Forces and potentials from energy bounds for ¹Σg⁺, ³Σu⁺, ¹Σu⁺ and ³Πu in Li₂⁴⁺ at R = 1.25 bohr

Two electrons move in the continuum around fixed nuclei: Li(1) and Li(2) are a distance R apart, where R = 1.25. In atomic units Ĥ = h₁ + h₂ + 1/r₁₂, with h = −∇²/2 − 3/r_Li(1) − 3/r_Li(2). Energies omit the nuclear repulsion, 9/1.25 = 7.2. The point group is D∞h, of whose rotations about the z axis only multiples of 45° are used to sort the states. In each of the sectors ¹Σg⁺ (totally symmetric), ³Σu⁺ (transforming like z), ¹Σu⁺ and ³Πu (transforming like x), the levels are E₀ ≤ E₁ ≤ …, with each multiplet counted once. What does an enclosure of E₀ prove about the exact state?

Bounds are rounded outwards (lower ones and ρ down, upper ones up), and the factor 2λ + 2c − s is rounded up. Relative widths come from the printed numbers.

Certified lower bounds on the levels of h include −7.380 (1σg), −6.291 (1σu), −3.232 (1πu), −2.658 (2σg), −2.226 (2σu), −1.606 (2πu) and −1.163 (3πu). Their sums bound the levels of Ĥ, as the repulsion is positive. Bazley's projection, 1/r₁₂ ≥ (Q r₁₂ Q)⁻¹ with Q spanned by the pairs of 42 orbitals, restores part of it:

sector | some low configurations without repulsion | Bazley's E₀ ≥ | Bazley's E₁ ≥
¹Σg⁺ | (1σg)² −14.760, (1σu)² −12.582, 1σg 2σg −10.038 | −13.558 | −11.277
³Σu⁺ | 1σg 1σu −13.671, 1σg 2σu −9.606, 1σu 2σg −8.949 | −12.869 | −9.079
¹Σu⁺ | 1σg 1σu −13.671, 1σg 2σu −9.606, 1σu 2σg −8.949 | −12.005 | −9.054
³Πu | 1σg 1πu −10.612, 1σg 2πu −8.986, 1σg 3πu −8.543 | −9.852 | −8.566

A normalized ψ of K correlated Gaussians has λ = ⟨Ĥ⟩ and r = (Ĥ − λ)ψ. Even with half its kinetic energy, h is certified to stay above −12.2. So with T the electrons' kinetic energy and any s > 0, Ĥ + c ≥ (T + s)/2 for c = 24.4 + s/2. Given ρ ≤ E₁ and μ ≥ ⟨r|(Ĥ + c)⁻¹|r⟩, the weighted Temple inequality bounds λ − E₀ by ε = μ(ρ + c)/(ρ − λ). Where Bazley's bound on E₀ is closer, ε is the distance to that. The part χ of ψ orthogonal to the exact state lies above ρ and has ⟨χ|Ĥ − E₀|χ⟩ ≤ ε, so ‖χ‖² ≤ b = ε/(ρ − λ) and ⟨χ|T|χ⟩ ≤ τ = 2ε + (2λ + 2c − s)b. By hydrogen's inequality ⟨χ|1/r|χ⟩ ≤ ‖χ‖‖∇χ‖, its 1/r₁₂ is at most √(bτ), and its Σ1/r over both electrons twice that. For an operator A ≥ 0, √⟨A⟩ obeys the triangle inequality, so the exact mean lies between the two values (√⟨ψ|A|ψ⟩ ± √⟨χ|A|χ⟩)², once the larger is divided by 1 − b. Each step is rounded outwards, with μ covering the rounding of λ, and each ± has one more unit in its last digit for the rounding of the root before it.

¹Σg⁺ has ρ = −11.277, s = 5 and c = 26.9. Some smaller bases give:

K | λ | μ | ε | b | τ | √(T in ψ) ± √τ | exact T
16 | −13.5087 | 0.00708 | 0.0493 | 0.0221 | 0.581 | 2.789 ± 0.764 | [4.1, 13.0]
32 | −13.51118 | 0.000684 | 0.00479 | 0.00215 | 0.0565 | 2.790 ± 0.239 | [6.5, 9.2]
64 | −13.511427 | 4.12×10⁻⁵ | 0.000289 | 0.000130 | 0.00341 | 2.7900 ± 0.0585 | [7.46, 8.12]

At K = 128 (11 s), λ = −13.5114401 and μ = 3.42×10⁻⁶. Rounding up, ε = 0.0000240, b = 0.0000240/2.2344401 = 1.08×10⁻⁵, τ = 2·0.0000240 + 21.78·1.08×10⁻⁵ = 0.000284 and √(bτ) = 5.54×10⁻⁵.

A | mean in ψ | its root ± √(bound in χ) | exact mean | relative width
T | 7.78397 | 2.7900 ± 0.0170 | [7.68, 7.88] | 2.6%
1/r₁₂ | 1.103921 | 1.05068 ± 0.00746 | [1.088, 1.120] | 2.9%
Σ1/r_Li(1) | 3.73322 | 1.9322 ± 0.0107 | [3.692, 3.775] | 2.2%

³Σu⁺ has ρ = −9.079, s = 5 and c = 26.9. Some smaller bases give:

K | λ | μ | ε | b | τ | √(T in ψ) ± √τ | exact T
16 | −12.8586 | 0.00268 | 0.0104 | 0.00276 | 0.0846 | 3.120 ± 0.292 | [7.9, 11.7]
32 | −12.85966 | 0.000234 | 0.00111 | 0.000294 | 0.00901 | 3.1196 ± 0.0951 | [9.1, 10.4]
64 | −12.8597471 | 1.13×10⁻⁵ | 0.0000533 | 1.41×10⁻⁵ | 0.000433 | 3.1196 ± 0.0210 | [9.60, 9.87]

At K = 128 (10 s), λ = −12.85975093 and μ = 1.24×10⁻⁶. Rounding up, ε = 0.00000585, b = 0.00000585/3.78075093 = 1.55×10⁻⁶, τ = 2·0.00000585 + 23.09·1.55×10⁻⁶ = 4.75×10⁻⁵ and √(bτ) = 8.59×10⁻⁶.

A | mean in ψ | its root ± √(bound in χ) | exact mean | relative width
T | 9.732159 | 3.11964 ± 0.00691 | [9.689, 9.776] | 0.89%
1/r₁₂ | 0.796061 | 0.89222 ± 0.00295 | [0.790, 0.802] | 1.5%
Σ1/r_Li(1) | 3.897995 | 1.97433 ± 0.00416 | [3.881, 3.915] | 0.87%

¹Σu⁺ has ρ = −9.054, s = 5 and c = 26.9. Some smaller bases give:

K | λ | μ | ε | b | τ | √(T in ψ) ± √τ | exact T
16 | −11.8665 | 0.00627 | 0.0398 | 0.0142 | 0.436 | 2.893 ± 0.662 | [4.9, 12.9]
32 | −11.86887 | 0.000633 | 0.00402 | 0.00143 | 0.0439 | 2.893 ± 0.211 | [7.1, 9.7]
64 | −11.869101 | 4.26×10⁻⁵ | 0.000271 | 9.63×10⁻⁵ | 0.00296 | 2.8927 ± 0.0546 | [8.05, 8.69]

At K = 128 (9.8 s), λ = −11.8691155 and μ = 3.64×10⁻⁶. Rounding up, ε = 0.0000231, b = 0.0000231/2.8151155 = 8.21×10⁻⁶, τ = 2·0.0000231 + 25.07·8.21×10⁻⁶ = 0.000253 and √(bτ) = 4.56×10⁻⁵.

A | mean in ψ | its root ± √(bound in χ) | exact mean | relative width
T | 8.36758 | 2.8927 ± 0.0161 | [8.27, 8.47] | 2.4%
1/r₁₂ | 1.662537 | 1.28939 ± 0.00677 | [1.645, 1.681] | 2.2%
Σ1/r_Li(1) | 3.649873 | 1.91046 ± 0.00956 | [3.613, 3.687] | 2.0%

³Πu has ρ = −8.566, s = 5 and c = 26.9 (its Gaussians also reach ³Φu, which Bazley's bound puts above −8.300). Some smaller bases give:

K | λ | μ | ε | b | τ | √(T in ψ) ± √τ | exact T
32 | −9.84214 | 0.000460 | 0.00661 | 0.00518 | 0.165 | 2.378 ± 0.408 | [3.8, 7.9]
64 | −9.84230 | 7.26×10⁻⁵ | 0.00105 | 0.000823 | 0.0261 | 2.378 ± 0.163 | [4.9, 6.5]
128 | −9.842332 | 1.28×10⁻⁵ | 0.000184 | 0.000145 | 0.00460 | 2.3781 ± 0.0680 | [5.33, 5.99]

At K = 256 (58 s), λ = −9.8423359 and μ = 3.84×10⁻⁶. Rounding up, ε = 0.0000552, b = 0.0000552/1.2763359 = 4.33×10⁻⁵, τ = 2·0.0000552 + 29.12·4.33×10⁻⁵ = 0.00138 and √(bτ) = 0.000245.

A | mean in ψ | its root ± √(bound in χ) | exact mean | relative width
T | 5.65536 | 2.3781 ± 0.0373 | [5.47, 5.84] | 6.5%
1/r₁₂ | 0.73330 | 0.8563 ± 0.0158 | [0.706, 0.761] | 7.5%
Σ1/r_Li(1) | 2.70517 | 1.6447 ± 0.0223 | [2.63, 2.78] | 5.5%

The total energy E is E₀ ∈ [λ − ε, λ] plus the centres' own 7.2. The virial theorem gives the force on a uniform stretch, −R dE/dR = E + ⟨T⟩:

state | E | E + ⟨T⟩ | dE/dR | the frame tends to
¹Σg⁺ | [−6.3115, −6.3114] | [1.3685, 1.5686] | [−1.26, −1.09] | expand
³Σu⁺ | [−5.6598, −5.6597] | [4.0292, 4.1163] | [−3.294, −3.223] | expand
¹Σu⁺ | [−4.6692, −4.6691] | [3.6008, 3.8009] | [−3.05, −2.88] | expand
³Πu | [−2.6424, −2.6423] | [2.8276, 3.1977] | [−2.56, −2.26] | expand

The exact means are ordered as follows.
T: ³Πu < ¹Σg⁺ < ¹Σu⁺ < ³Σu⁺
1/r₁₂: ³Πu < ³Σu⁺ < ¹Σg⁺ < ¹Σu⁺
Σ1/r_Li(1): ³Πu < ¹Σu⁺ < ¹Σg⁺ < ³Σu⁺